A Landau-level droplet of four spin-polarized fermions at L = 24 with Coulomb repulsion: bounds from smaller clusters

Four spin-polarized fermions in the plane are restricted to one Landau level, with orbitals of angular momentum 0, 1, 2, … and total angular momentum L = 24, which leaves 84 states. A pair of relative angular momentum m (odd) has the energy V_m = (2m − 1)!!/(2m)!!, which is 1/r in the lowest level, scaled. Bound the least interaction energy E.

Bounds are rounded outwards (lower ones down, upper ones up), the certificate's constant down, and the first term of each S(x) up. Gaps come from the printed numbers.

The energy is Σ V_m n_m, where n_m ≥ 0 is the mean number of pairs with that m, so conditions on the n_m bound it from below. The m of the 6 pairs sum to 4/2 times the part of L that isn't in the centre of mass, so Σ m n_m ≤ 4·24/2 = 48, a mean m ≤ 8. The optimum, on the convex hull of V_m, is n₇ = 3 and n₉ = 3, with V₇ = 429/2048 and V₉ ≈ 0.1855, so E ≥ 3·(429/2048) + 3·0.1855 → 1.184.

The guiding-centre structure factor at wave number √x is a mean square. Averaged over directions, that says S(x) = 2 exp(x/2) + Σ n_m L_m(x) ≥ 0, with Laguerre's L_m. With the first term rounded up, that optimum has S(0.4) ≈ 2.45 + 3·(−0.458) + 3·(−0.492) ≈ −0.4. Imposing it at 19 points up to x = 5 gives 1.220, at n₅ ≈ 0.755, n₇ ≈ 4.16, n₁₃ ≈ 0.598 and n₁₅ ≈ 0.491 (rounded afterwards). The rounded certificate is V_m ≥ 0.33294 − 0.0113 m + 0.0846 L_m(0.4) + 0.0109 L_m(0.5) for m = 1, 3, …, 23, so E ≥ 6·0.33294 − 0.0113·48 − 0.0846·2.45 − 0.0109·2.57 ≥ 1.219. The unrounded certificate, which isn't printed, proves the stronger 1.220.

Clusters give another bound. Let e_k(M) be the least energy of k particles with angular momentum M. Any k of the four have the same energy per pair as the whole, and a mean internal M ≤ 24(k − 1)/3, so the lower convex hull of e_k over all M ≤ 24 bounds that energy. Only M near the mean are listed, but the hull also takes in the others, bounded by diagonalization or by the hull for k − 1.
k = 3, mean M ≤ 16: for M = 11 to 21, e₃ ≥ 0.7785, 0.6986, 0.6986, 0.6823, 0.6234, 0.6234, 0.6117, 0.5682, 0.5682, 0.5597, 0.5255. The hull rests on M = 15 and 18, so E ≥ (6/3)·[(2/3)·0.6234 + (1/3)·0.5682] ≥ 1.210.

From above, the best single configuration, in the orbitals 0, 7, 8, 9, has n₁, n₃, …, n₁₅ ≈ 0.34, 1.51, 1.50, 0.50, 0.32, 0.36, 0.43, 0.65 and, from all its unrounded n_m, E ≤ 1.452. Diagonalization gives 0.01, 0.91, 1.60, 1.34, 0.77, 0.27, 0.13, 0.33 and E ≤ 1.306.
bound | largest matrix | E ≥ | gap/1.306 | time
pairs | 1 | 1.184 | 9.3% | –
pairs and S(x) | 1 | 1.220 | 6.6% | 4 ms
k = 3 | 37 | 1.210 | 7.4% | 20 ms

For L = 21 to 26, the best of these methods, rerun at each L, put E in [1.306, 1.404], [1.276, 1.329], [1.246, 1.329], [1.220, 1.306], [1.198, 1.284], [1.176, 1.220].